Two-orbital bosons with pair exchange on the honeycomb lattice at filling 1

Each site of the infinite honeycomb lattice holds any number of bosons a and b, with n = n_a + n_b. A site has 3 neighbours.
H = −Σ_⟨ij⟩ K_ij + Σ u_i, with K_ij = a_i†a_j + b_i†b_j + h.c. and u = 1.1n(n − 1) − 0.1(a†² + b†²)(a² + b²).
Bound e, the lowest energy per site at mean density ⟨n⟩ = 1.

Bounds and percentage ranges are rounded outwards (lower ends down, upper ends up), and the tail's coefficients down. Gaps and other percentages come from the printed numbers.

Anderson's bound writes H as a sum of overlapping cluster Hamiltonians h, each at least its lowest level. A chemical potential handles the density: replacing u by v = u + 1.2n shifts e by 1.2. Each h conserves N = Σ n, so small N can be diagonalized (levels at or near the minimum are rounded down, to certified floors). For the tail of large N, h is bounded by a sum of one-site floors, since ±K_ij ≤ n_i + n_j, and (a†² + b†²)(a² + b²) ≤ n² gives u ≥ −1.1n + n².
A bond has h = −K₁₂ + (1/3)(v₁ + v₂). On |b, b⟩, |a, b⟩, |a, a⟩, |b², 0⟩, |ab, 0⟩, |a², 0⟩ (symmetrized) it is [0.8, 0, 0, −2, 0, 0; 0, 0.8, 0, 0, −2, 0; 0, 0, 0.8, 0, 0, −2; −2, 0, 0, 22/15, 0, −1/15; 0, −2, 0, 0, 23/15, 0; 0, 0, −2, −1/15, 0, 22/15]. For N = 0…4 the lowest levels are 0, −0.6, −0.9224, −0.9, −0.586. For whole n the floor is (1/3)n² − (29/30)n ≥ 0.7n − 2 on each end, so h ≥ 0.7N − 4, which is at least −0.5 from N = 5 on. So e ≥ −1.2 + 3/2 × (−0.9224) ≥ −2.584.

For the star of bonds around a site, let h be 0.61u + 0.69n at the centre, plus the mean of 0.39u + 1.01n − 1.5K over its 3 neighbours. For N = 0…8 the lowest levels are 0, −0.371, −0.589, −0.6776, −0.676, −0.573, −0.389, −0.11, 0.247. For whole n the floor is 0.61n² − 1.481n ≥ 0.3n − 1.171 on the centre and 0.13n² − 0.30634n ≥ 0.3n − 0.69268 on each of 3 tips, so h ≥ 0.3N − 3.24904, which is at least −0.5491 from N = 9 on. The stars add up to H with u replaced by u + 1.7n, so e ≥ −1.7 − 0.6776 ≥ −2.378.

Trial states bound e from above. The best Gutzwiller product of one-site states that was found has probabilities P(0), P(1), … ≈ 0.290, 0.465, 0.205, 0.037, 0.003, <0.001, … with a condensate amplitude of 0.98. From its unrounded amplitudes, on-site energy 0.671 and hopping −2.868 give e ≤ −2.197. Products of clusters of 2 sites, holding 1/3 of the bonds, give −2.208.

In the table, a cluster's bonds first have equal weights within a class, each with its share of its ends. Then each u, n and bond gets its own weight. The chemical potential is optimized for every entry. Sectors up to the listed N are certified one by one, on symmetric states, which hold the lowest level by Perron–Frobenius. Gaps from the reweighted bounds to −2.208 are relative to T = 2.87, the size of the hopping energy in the cluster product.
clusters | sites | N ≤ | states in the largest sector | e ≥ (equal) | e ≥ (reweighted) | gap | seconds
bonds | 2 | 18 | 670 | −2.584 | −2.584 | 13% | 0.2
pairs of adjacent bonds | 3 | 8 | 671 | −2.438 | −2.434 | 7.9% | 0.2
stars | 4 | 10 | 3790 | −2.380 | −2.377 | 5.9% | 0.7

Once averaged over the lattice's symmetries, a state has the same ⟨n⟩, ⟨u⟩ and ⟨K⟩ throughout each class, and reweighting exploits that. The optimum of the equally weighted stars has these uncertified averages:
part | averages | its best share of the class's u or K
α: 1 site of degree 3 | ⟨n⟩ = 1.00, ⟨u⟩ = 0.565 | 0.61
β: 3 sites of degree 1 | ⟨n⟩ = 1.00, ⟨u⟩ = 0.513 | 0.39
3 bonds α–β | ⟨K⟩ = 1.95 | 1.00
After reweighting, ⟨u⟩ = 0.543 on sites and ⟨K⟩ = 1.95 on bonds. Leaving the weights of n or of u unoptimized gives −2.377 or −2.380. With all weights free, also making equivalent sites agree on every P(n) up to n = 4 adds nothing visible. At the reweighted optimum (−2.377) the 4-site cluster has N = 4, and P(n) ≈ 0.257, 0.510, 0.209, 0.023, 0.001, <0.001, … on a site of degree 3, against 0.286, 0.470, 0.205, 0.036, 0.003, <0.001, … in the cluster product. Thus −2.377 ≤ e ≤ −2.208, and the Gutzwiller bound is too high by 0.38% to 6.3% of T.

With the hopping scaled by s, using reweighted stars:
s | e ≥ | Gutzwiller e ≤
1/4 | −0.301 | −0.193
1/2 | −0.946 | −0.804
3/4 | −1.652 | −1.488
5/4 | −3.110 | −2.919
3/2 | −3.848 | −3.649
2 | −5.332 | −5.120
As e is concave in s, the true hopping energy at s = 1 is at least (−5.332 + 2.208)/1 = −3.124 and at most (−2.208 + 0.301)/0.75 < −2.542.